The 0–0 Franck–Condon factor for ⁷⁹Br₂ → ⁷⁹Br₂⁺

In the photoionization of ⁷⁹Br₂, each electronic state has a vibrational Hamiltonian H = −B d²/dρ² + V on ρ = r/rₑ > 0, where r is the bond length and z = 1 − 1/ρ. In cm⁻¹, for the reduced mass 39.459 u, without rotation or electron spin:

⁷⁹Br₂ (¹Σ⁺): rₑ = 2.31 Å, B = 0.08006, V = 316100z² − 493000z³ − 508000z⁴ − 1526000z⁵ + 32000000z⁶, fitted to CCSD(T)/def2-TZVPP energies from 2.12 to 2.60 Å.
⁷⁹Br₂⁺ (²Π): rₑ = 2.218 Å, B = 0.08684, V = 380000z² − 591000z³ − 489000z⁴ − 1409000z⁵ + 38000000z⁶, fitted to CCSD(T)/def2-TZVPP energies from 2.04 to 2.49 Å.

Outside those ranges each V is only made to keep a single well. These rounded numbers define the problem. Use energy bounds to enclose q, the squared overlap in r of the two exact ground states. All claims are about this model, not about experiment.

Bounds, including any figure marked "at least", are rounded outwards (lower ones down, upper ones up), with Eckart's ε − L and α rounded up, and β − L down. Percentages, ratios and ⟨V⟩ (as ε less the kinetic energy) come from the printed numbers, but ε − L for several functions does not.

If a trial state has energy ε, and L ≤ E₀ and ε < β ≤ E₁, then Eckart's inequality limits its angle α from the ground state: sin²α ≤ (ε − L)/(β − L), in radians. A better L is Temple's, ε − σ²/(β − ε), where σ² is the energy variance. Kratzer's potential D(z − η)² supplies a first L, and β, through its levels D(1 − η)²(1 − g/n²), with g = D/B and n = v + ½ + √(g + ¼).

For ⁷⁹Br₂, V ≥ 235900(z − 0.00025)² − 0.06 (g = 2946500) gives L = 137.2, and V ≥ 237000(z − 0.0007)² − 1 gives β = 411.1. The state ρ^1982.18 exp(−1980ρ) has kinetic energy 0.08006·1980²/3963.36 = 79.1922 and ⟨V⟩ ≈ 79.5875, so ε ≤ 158.7797. Then sin²α ≤ 21.6/273.9, and α ≤ 0.285. Its energy variance is 23.83, so Temple's bound is L = 158.6852, which gives sin²α ≤ 0.0945/252.4 and α ≤ 0.0194. On a grid, uncertified, α = 0.0051.

For ⁷⁹Br₂⁺, V ≥ 289400z² (g = 3332600) gives L = 158.4, and V ≥ 289000z² gives β = 474.6. The state ρ^2089.17 exp(−2087ρ) has kinetic energy 0.08684·2087²/4177.34 = 90.5451 and ⟨V⟩ ≈ 90.8057, so ε ≤ 181.3508. Then sin²α ≤ 23.0/316.2, and α ≤ 0.274. Its energy variance is 29.04, so Temple's bound is L = 181.2517, which gives sin²α ≤ 0.0991/293.3 and α ≤ 0.0184. On a grid, uncertified, α = 0.0050.

In r the trial states decay as exp(−857.14286r) and exp(−940.93778r), and peak at 2.3125 and 2.2203 Å. With I(n, k) = Γ(n)/kⁿ their overlap is

I(4072.35, 1798.08064)/√(I(3965.36, 1714.28572)·I(4179.34, 1881.87556)) ≈ 0.43037 ≈ cos 1.12589.

Angles between states obey the triangle inequality, so with Temple's bounds the exact states are 1.12589 ± 0.0378 apart, and 0.156 ≤ q ≤ 0.216. The table's later rows mix in neighbouring powers of ρ, equally on both sides, and θ is the angle between the two trial states.

functions | L from | ε − L of ⁷⁹Br₂ | α of ⁷⁹Br₂ | ε − L of ⁷⁹Br₂⁺ | α of ⁷⁹Br₂⁺ | θ | q | width/0.185559 | time
1 | Kratzer | 21.6 | 0.285 | 23.0 | 0.274 | 1.1259 | [0.00, 0.72] | 388% | –
1 | Temple | 0.0945 | 0.0194 | 0.0991 | 0.0184 | 1.12589 | [0.156, 0.216] | 32% | 6 ms
3 | Temple | 0.0938 | 0.0193 | 0.0991 | 0.0184 | 1.12599 | [0.156, 0.216] | 32% | 9 ms
5 | Temple | 3.91×10⁻⁵ | 0.000394 | 3.94×10⁻⁵ | 0.000367 | 1.1254812 | [0.1849, 0.1862] | 0.70% | 10 ms
7 | Temple | 9.01×10⁻⁷ | 5.98×10⁻⁵ | 6.90×10⁻⁷ | 4.86×10⁻⁵ | 1.1254705 | [0.18546, 0.18564] | 0.097% | 20 ms
9 | Temple | 1.42×10⁻⁸ | 7.51×10⁻⁶ | 1.32×10⁻⁸ | 6.71×10⁻⁶ | 1.12547012 | [0.185536, 0.185559] | 0.012% | 30 ms

Three functions gain almost nothing over one. From 1 to 9 functions the sum of Temple's two gaps shrinks 7100000-fold, but that of the angles, which go as their square roots, only 2700-fold. In the last row ⁷⁹Br₂ contributes 53% of the total. Harmonic states exp(−a(r − rₑ)²/2), with a₁ = 372.375 and a₂ = 425.215 Å⁻² and centres 0.092 Å apart, would give q = [2√(a₁a₂)/(a₁ + a₂)]·exp(−0.092²a₁a₂/(a₁ + a₂)) ≈ 0.185910, too high by at least 0.00035. In the Franck–Condon approximation, at least 81.4% of the transitions leave ⁷⁹Br₂⁺ vibrationally excited. The nine functions put the zero-point energies in [158.75467, 158.75468] and [181.32401, 181.32402], so it changes by an amount in [22.56933, 22.56935] cm⁻¹.

Gaps and ratios use the printed bounds unless stated. Intermediate decimals and uncertified values are each rounded from full precision.